Ground state of 8 logarithmic charges on the interval (0, 1) beside 2 fixed charges

8 classical unit charges move on the interval (0, 1), with the pair energy −ln|x − x′|. Each also has the energy U(x) = −(1/2) ln|x| − 3 ln|x − 1|, from a charge 1/2 fixed at 0 and a charge 3 fixed at 1. Find the lowest energy E₀, and how close small clusters come to it from below.

Bounds are rounded outwards (lower ones down, upper ones up). Gaps come from the printed bounds.

With the order fixed, every term is convex, so the energy lies above its tangent plane and a stationary point is that sector's minimum. Following Stieltjes, let y = Π(x − x_i). The force on x_i from the other mobile charges is y″/(2y′), and must equal U′ = −(1/2)/x − 3/(x − 1). So (x² − x)y″ + (7x − 1)y′ vanishes at all 8 zeros of y, and is a multiple of y. The leading power fixes the factor as 112.

The operator acts as x ↦ 7x − 1, x² ↦ 16x² − 4x, x³ ↦ 27x³ − 9x², x⁴ ↦ 40x⁴ − 16x³, x⁵ ↦ 55x⁵ − 25x⁴, x⁶ ↦ 72x⁶ − 36x⁵, x⁷ ↦ 91x⁷ − 49x⁶, x⁸ ↦ 112x⁸ − 64x⁷. Matching powers from the top, each coefficient is the one before times −64/21, −49/40, −12/19, −25/72, −16/85, −3/32, −4/105, −1/112, so y is proportional to the shifted Jacobi polynomial 203490x⁸ − 620160x⁷ + 759696x⁶ − 479808x⁵ + 166600x⁴ − 31360x³ + 2940x² − 112x + 1, with zeros at 0.013, 0.065, 0.155, 0.275, 0.415, 0.565, 0.713, 0.847.

The energy needs only symmetric functions. The discriminant Π(x_i − x_j)² is 2¹⁵·3⁻¹⁶·5⁻⁸·7⁻⁷·11⁵·13⁷·17⁻¹⁰·19⁻¹², while |y(0)| = 2⁻¹·3⁻²·5⁻¹·7⁻¹·17⁻¹·19⁻¹ and |y(1)| = 2⁻¹·5⁻¹·7⁻¹·11·13·17⁻¹·19⁻¹. So
E₀ = −4 ln 2 + 9 ln 3 + 7.5 ln 5 + 7 ln 7 − 5.5 ln 11 − 6.5 ln 13 + 8.5 ln 17 + 9.5 ln 19,
which lies between 55.000966 and 55.000967.

Cluster bounds, for comparison. Averaging over all subsets of m charges, E is 56/(m(m − 1)) times the mean energy of a subset in the weaker field tU, with t = (m − 1)/7. The same equation gives a subset's minimum. The last column is the gap per pair, relative to the unit coupling.
m | t | polynomial | best positions | minimum | factor | lower bound | gap
2 | 1/7 | 147x² − 112x + 4 | 0.038, 0.724 | 1.20185 | 28 | 33.651 | 76%
3 | 2/7 | 1715x³ − 1960x² + 504x − 12 | 0.026, 0.341, 0.776 | 4.64897 | 28/3 | 43.390 | 41%
4 | 3/7 | 50421x⁴ − 76832x³ + 34986x² − 4760x + 85 | 0.021, 0.201, 0.499, 0.802 | 10.26846 | 14/3 | 47.919 | 25%
5 | 4/7 | 554631x⁵ − 1056440x⁴ + 686000x³ − 176400x² + 15400x − 220 | 0.018, 0.136, 0.343, 0.589, 0.819 | 18.09389 | 14/5 | 50.662 | 15%
6 | 5/7 | 823543x⁶ − 1882384x⁵ + 1584660x⁴ − 603680x³ + 102410x² − 6384x + 76 | 0.015, 0.101, 0.251, 0.442, 0.645, 0.831 | 28.14801 | 28/15 | 52.542 | 8.8%
7 | 6/7 | … | 0.014, 0.079, 0.193, 0.343, 0.513, 0.684, 0.84 | 40.44656 | 4/3 | 53.928 | 3.8%